Three lower bounds compared for a well between two plateaus

A particle on the line has H = −d²/dx² + V with V = −9 tanh⁴x − tanh³x + 20 tanh²x (ħ²/2m = 1). E₀ is its lowest energy. Bound E₀ by a solvable potential, by a factorization and by Temple's inequality.

Bounds are rounded outwards (lower ones down, upper ones up), and energy variances are rounded up. Gaps, percentages and ratios of misses come from the rounded numbers as printed.

Put t = tanh x ∈ (−1, 1), so that t′ = 1 − t² and V = −9t⁴ − t³ + 20t², which tends to 12 on the left and 10 on the right.

The Rosen–Morse potential V₀ = 88t²/9 has levels eₙ = 88/9 − (8/3 − n)² while 8/3 − n > 0, and a continuum from 88/9. Since
  V − V₀ = −9t⁴ − t³ + 92t²/9 = t²(1 − t)(9t + 10) + 2t²/9 ≥ 0
min–max gives E₀ ≥ 8/3.

For real W(x), integrating ‖ψ′ + Wψ‖² by parts gives H = A†A + U, with A = d/dx + W and U = V + W′ − W². As A†A ≥ 0, E₀ ≥ inf U, and a number lies under U if the difference can be written with no negative term. With W = bt³ + at, U = −b²t⁶ − (2ab + 3b + 9)t⁴ − t³ + (−a² − a + 3b + 20)t² + a, and inf U is largest near a = 3.61 and b = −1.08. For W = 18t/5 − 11t³/10,
  W′ = 33t⁴/10 − 69t²/10 + 18/5 and W² = 121t⁶/100 − 198t⁴/25 + 324t²/25
  U = −121t⁶/100 + 111t⁴/50 − t³ + 7t²/50 + 18/5
  U − 18/5 = −121t⁶/100 + 111t⁴/50 − t³ + 7t²/50 = t²(t − 1/4)²[(1 − t)(121t/100 + 363/200) + 6527/39360] + (121/9840)t²(t + 101/88)² ≥ 0
so E₀ ≥ 18/5 = 3.6.

Let E₁ be the bottom of the rest of the spectrum. The Rosen–Morse potential V₀ = 266t²/25 − 14t/25 has levels eₙ = 266/25 − (14/5 − n)² − (49/625)/(14/5 − n)² while 14/5 − n > √7/5, and a continuum from 252/25. Since
  V − V₀ + 2/25 = −9t⁴ − t³ + 234t²/25 + 14t/25 + 2/25 = (1 − t)[(t + 1/30)²(9t + 47/5) + (t/300 + 313/4500)] ≥ 0
min–max gives E₁ ≥ 14936/2025 − 2/25 = 14774/2025 > 29/4. If E₁ ≥ ρ, then (H − E₀)(H − ρ) ≥ 0, so a state of mean energy η < ρ and variance σ² gives Temple's bounds η − σ²/(ρ − η) ≤ E₀ ≤ η.

For ψ = φ = (sech x)^(7/2), (H − 7/2)ψ = (−9t⁴ − t³ + 17t²/4)φ. Averaging over the normalized φ², (n + 7)⟨tⁿ⁺¹⟩ = n⟨tⁿ⁻¹⟩, so ⟨t²⟩ = 1/8, ⟨t³⟩ = 0, ⟨t⁴⟩ = 3/80, ⟨t⁵⟩ = 0, ⟨t⁶⟩ = 1/64, ⟨t⁷⟩ = 0 and ⟨t⁸⟩ = 1/128. Then
  (ψ, (H − 7/2)ψ) = ⟨−9t⁴ − t³ + 17t²/4⟩ = −27/80 + 17/32 = 31/160
  ‖(H − 7/2)ψ‖² = ⟨81t⁸ + 18t⁷ − 151t⁶/2 − 17t⁵/2 + 289t⁴/16⟩ = 81/128 − 151/128 + 867/1280 = 167/1280
so η = 7/2 + 31/160 = 591/160 and σ² = 167/1280 − (31/160)² < 0.093. Thus E₀ ≥ 591/160 − 0.093/(29/4 − 591/160) > 3.6675.

So 3.6675 ≤ E₀ ≤ 3.6938, a gap of 0.71% of the zero-point energy. Numerically (uncertified) E₀ ≈ 3.68574. On the same scale the lower bounds 2.6666, 3.6000 and 3.6675 miss it by 28%, 2.3% and 0.49%, and the upper by 0.22%. Here Temple's inequality comes 0.08574/0.01824 ≈ 4.7 times closer than the factorization.